N-representability conditions beyond T1 and T2: 5 electrons in 5 orbitals of FeCl

FeCl. It lies along z. We keep 5 electrons in 5 localized ROHF/def2-TZVP orbitals of the doublet, and freeze the other 38. Filled in the mean field: 1 = d(Fe), 2 = dxy(Fe). Half filled: 3 = dyz(Fe). Empty: 4 = s(Fe), 5 = dxz(Fe).

H = Σ h_pq E_pq + ½ Σ (pq|rs)(E_pq E_rs − δ_qr E_ps), where E_pq = a_p†a_q + b_p†b_q, and a and b annihilate up and down electrons. Our bounds are for this finite model, defined by these rounded integrals, with h_pq = h_qp, (pq|rs) = (qp|rs) = (rs|pq) and all others zero. All energies are in millihartree.
h11 = −3557, h22 = −3467, h33 = −3544, h44 = −1655, h55 = −3609, h14 = −285
(11|11) = 829, (11|22) = 762, (11|33) = 787, (11|44) = 352, (11|55) = 813, (22|22) = 827, (22|33) = 779, (22|44) = 349, (22|55) = 784, (33|33) = 858, (33|44) = 352, (33|55) = 798, (44|44) = 268, (44|55) = 352, (55|55) = 871
(12|12) = 35, (13|13) = 28, (14|14) = 20, (15|15) = 18, (23|23) = 32, (24|24) = 8, (25|25) = 32, (34|34) = 8, (35|35) = 33, (45|45) = 7
(11|14) = 80, (22|14) = 66, (33|14) = 77, (44|14) = 15, (55|14) = 78
(12|24) = 2, (12|35) = −16, (13|25) = 12, (13|34) = 5, (15|23) = 3, (15|45) = 3, (23|45) = 4, (24|35) = −1, (25|34) = 3

We want a narrow window on the energy E of the lowest doublet. What should we reach for if even the three-index conditions T1 and T2 aren't enough? The variational 2-RDM (two-electron reduced density matrix) lower bound, or bootstrap, is a semidefinite program. Its unknowns are the one- and two-body moments (expectation values), and it minimizes ⟨H⟩ under conditions that the true state meets. The moments that it finds, the minimizer, need not be those of any state. They can be taken real, and averaged over spin rotations and the changes of orbitals' signs that leave H unchanged. For an open shell, averaging over rotations makes the program smaller but the bound weaker. We start with the sum rules ⟨N⟩ = 5, ⟨E_pq N⟩ = 5⟨E_pq⟩ and ⟨S²⟩ = ¾, and with ⟨O†O⟩ ≥ 0 for every O that removes two electrons (the P condition), adds two (Q) or moves one (G). Once we have added the three-index conditions, we set a target for the gap. At each step we try several further conditions, and keep the cheapest that meets the target, or else the cheapest that gains at least half as much as the best.

For orbital 1, say, α1 = a1†a1, β1 = b1†b1, α1′ = 1 − α1, n1 = E11, m1 = 2 − n1, q1 = n1 − 1, S1 is its spin, and s1 projects on single occupation. A configuration lists the number of electrons in each orbital. The upper bound comes from a trial state, here the lowest doublet eigenvector, at −9915.814. Its main configurations, with their weights rounded down, are 21101 88.5%, 12200 5.5%, 12002 4.3%, 11111 1.0%, 10202 0.20%, 01121 0.14%. Numbers are computed in floating point unless they are called proved. Proved bounds are rounded outwards. Unproved energies and gains can be off by 1 in their last digit, as we round them so that they add up. Working uses the printed numbers, an expectation value given without working uses the unrounded moments, and a 0 may be a small number rounded.

P, Q and G give −9941.078, which leaves a gap of 25.264. We show a few of the moments, rounded, in units of 10⁻³. We mostly pick ones that differ a lot from the trial state's, or that a test below depends on.
moment | meaning | trial state | minimizer
m1q5 | holes in d(Fe) times excess electrons in dxz(Fe) | −10 | 238
S1·S2 | spin correlation of d(Fe) and dxy(Fe) | 1 | −143
S3·S4 | spin correlation of dyz(Fe) and s(Fe) | −3 | −71
S3·S5 | spin correlation of dyz(Fe) and dxz(Fe) | −629 | −280
S4·S5 | spin correlation of s(Fe) and dxz(Fe) | 2 | −61
E41 | an electron from d(Fe) to s(Fe) | −126 | −139
E31E52 | electrons from d(Fe) to dyz(Fe) and from dxy(Fe) to dxz(Fe) | 41 | −410
Against the trial state, the minimizer changes the terms of H that move no electrons by +10.03. Among the others, it saves most on moving two electrons from d(Fe) and dxy(Fe) to dyz(Fe) and dxz(Fe) (−11.16), then an electron from d(Fe) to s(Fe) (−8.10), then two electrons from d(Fe) and dxz(Fe) to dxy(Fe) and dyz(Fe) (−5.67).

Erdahl's T1 condition is ⟨O†O + OO†⟩ ≥ 0 for any sum O of products of three annihilators. The three-body terms cancel. T2 is like T1, but for products of a creator followed by two annihilators. The negative eigenvalues of the whole T1 matrix, over spin orbitals, add up to −1227 in those units, with most weight on products of the orbitals 145 (11%), 134 (11%), 124 (10%) and 233 (9%). Those of T2 add up to −4069, led by 5†33 (4%), 1†23 (3%), 2†13 (3%) and 3†14 (3%).

To find the numbered tests, we scan thousands of simple inequalities at the minimizer, and pick a few that it breaks, favouring short ones with a large estimated gain. For contrast, we sometimes add one that it meets.

(1) The spin of s(Fe) can't pair fully with d(Fe), dyz(Fe) and dxz(Fe) at once. They have spin j ≤ 3/2, and its product with a spin ½ is at least −(j + 1)/2. So S4·(S1 + S3 + S5) ≥ −(5/4) s4.
⟨(5/4) s4 + S1·S4 + S3·S4 + S4·S5⟩ = (5/4)(92) + (−66) + (−71) + (−61) = −83, which is impossible. The trial state gives 6.1.

(2) X = α2 + α3 + α4 + α5 − α1′ − β4 − 1 takes integer values, so X(X − 1) ≥ 0.
⟨½X(X − 1)⟩ = ⟨1 + 2 α1′ − α2 − α3 − α4 + 2 β4 − α5 − α1′α2 − α1′α3 − α1′α4 + α1′β4 − α1′α5 + α2α3 + α2α4 − α2β4 + α2α5 + α3α4 − α3β4 + α3α5 − α4β4 + α4α5 − β4α5⟩ = 1000 + 2(215) − 555 − 518 − 55 + 2(55) − 588 − 169 − 161 − 55 + 10 − 155 + 330 + 1 − 38 + 247 + 6 − 54 + 226 − 9 + 13 − 54 = −38, which is impossible. The trial state gives 3.4.

T2′ extends T2 by letting each of its two squares add its own single annihilators, on any of the same orbitals, to O.
Adding all of T1, which costs 875, leaves 11.103. Adding all of T2′ as well, which costs 10455, leaves 3.591.

Step 1. Together they give −9919.405, which leaves a gap of 3.591. We set a target of 0.2. The unit is now 10⁻⁴.
moment | meaning | trial state | minimizer
S1·S2 | spin correlation of d(Fe) and dxy(Fe) | 11 | −1102
S2·S4 | spin correlation of dxy(Fe) and s(Fe) | −10 | −57
S3·S4 | spin correlation of dyz(Fe) and s(Fe) | −27 | −80
S3·S5 | spin correlation of dyz(Fe) and dxz(Fe) | −6293 | −4025
E31E52 | electrons from d(Fe) to dyz(Fe) and from dxy(Fe) to dxz(Fe) | 412 | −922
Against the trial state, the minimizer changes the terms of H that move no electrons by +4.39. Among the others, it saves most on moving two electrons from d(Fe) and dxy(Fe) to dyz(Fe) and dxz(Fe) (−2.99), then a pair from d(Fe) to dxz(Fe) (−1.71), then a pair from dyz(Fe) to dxz(Fe) (−1.64).

(3) W = 8 S3·S4 + 5 S2·S4 vanishes unless s(Fe) has an unpaired electron. If only orbital 3 has one too, W ≥ −6, and if only 2 has, W ≥ −15/4. If both have, W is 13/4 in the quartet and −27/4 or ¼ in the doublets. So W ≥ −(27/4) s4.
⟨(27/4) s4 + 8 S3·S4 + 5 S2·S4⟩ = (27/4)(151) + 8(−80) + 5(−57) ≈ 94, so it holds. The trial state gives 490.

(4) While s(Fe) holds one electron, the other orbitals have spin 0 or 1, to make ½ in all. Then S4·S = ½(S² + S4² − (S − S4)²) is ¾ or −¼. So S4·S ≥ −¼ s4.
⟨S4·S⟩ = ⟨¾ s4 + S1·S4 + S2·S4 + S3·S4 + S4·S5⟩ = ¾(151) + (−55) + (−57) + (−80) + (−25) ≈ −104
⟨¼ s4 + S4·S⟩ = ¼(151) + (−104) ≈ −66, which is impossible. The trial state gives 22.8. Mixing in 66/88.8 ≈ 74% of the trial state would repair it, so alone it can close at most that much of the gap.

We can ask that a few orbitals have a positive reduced density matrix, with only the electron numbers and spins that the other orbitals can complete. Its higher moments are new unknowns, shared with any other condition on those orbitals. Three-positivity is ⟨O†O⟩ ≥ 0 for every O with terms of degree one and three, with the three-body moments as new unknowns.
A condition's cost is its number of Lagrange multipliers: one for an equation or inequality, and r(r + 1)/2 for each spin block with r rows, which makes 1000 for P, Q and G. Its least eigenvalue is that of its matrix at the current minimizer, in the moments' units, with a row for each distinct product of operators. Its gain is the rise in the bound when we add it and solve again. A density matrix has a row for each allowed state. Higher moments are chosen to make the least eigenvalue as large as possible, even where kept conditions share them.
To search for good orbitals for a type and size of condition, we find its least eigenvalue on up to 20 sets, and try those where it is lowest. Other candidates may just take the orbitals of a numbered test.
condition | cost | least eigenvalue | gain
(4) alone | 1 | – | 0.106
density matrix of {1,2,4} | 103 | −0.91 | 0.110
density matrix of {1,2,3,4} | 750 | −0.65 | 0.192
density matrix of {1,2,3,5} | 750 | −22 | 3.233
density matrix of {1,2,4,5} | 750 | −0.48 | 0.142
density matrices of all triples | 1030 | −0.91 | 0.133
three-positivity on {1,2,3,5} | 5732 | −98 | 2.294
We keep the density matrix of {1,2,3,5}, and the gap falls to 0.358.

Step 2.
moment | meaning | trial state | minimizer
q5 | excess electrons in dxz(Fe) | −96 | −44
s2 | dxy(Fe) singly occupied | 8976 | 8845
S3·S5 | spin correlation of dyz(Fe) and dxz(Fe) | −6293 | −6161
E41 | an electron from d(Fe) to s(Fe) | −1263 | −1348
E52² | a pair from dxy(Fe) to dxz(Fe) | −212 | −312

The Brillouin conditions are ⟨[H, E_pq]⟩ = 0, which holds in any eigenstate.
condition | cost | least eigenvalue | gain
Brillouin conditions | 10 | – | 0.000
density matrix of {1,2,4} | 103 | −0.47 | 0.049
density matrix of {1,2,3,4} | 750 | −0.29 | 0.216
density matrix of {1,2,4,5} | 750 | −0.27 | 0.191
density matrix of {1,3,4,5} | 750 | −0.18 | 0.209
three-positivity on {1,2,3,4} | 5732 | −7.0 | 0.083
three-positivity on {1,2,3,5} | 5732 | 1.7 | 0.000
The last addition has raised the gain of the density matrix of {1,2,4,5} from 0.142 to 0.191. We keep the density matrix of {1,2,3,4}, and the gap falls to 0.142.

These two additions cost 1500, and meet the target. Leaving out each addition in turn would lose 3.257 and 0.216. With our additions but without T2′, the gap would be 0.383. For the member of the multiplet with Sz = S, which S₊ annihilates, instead of the average over rotations, P, Q, G, T1 and T2′ alone would leave 0.300.

For the conditions that we kept, the Lagrange multipliers write H as a constant plus terms with nonnegative expectation values (a sum-of-squares certificate, too long to print). Rounding them and the trial state, checking in exact arithmetic and rounding the result outwards proves −9915.956 ≤ E ≤ −9915.813.
Evaluating the certificate in the trial state shows where the remaining gap is, rounded so as to add up: 0.003 in P, 0.030 in all of T1, 0.048 in all of T2′, 0.050 in the density matrix of {1,2,3,5} and 0.011 in the density matrix of {1,2,3,4}. The other conditions have under 0.001 each.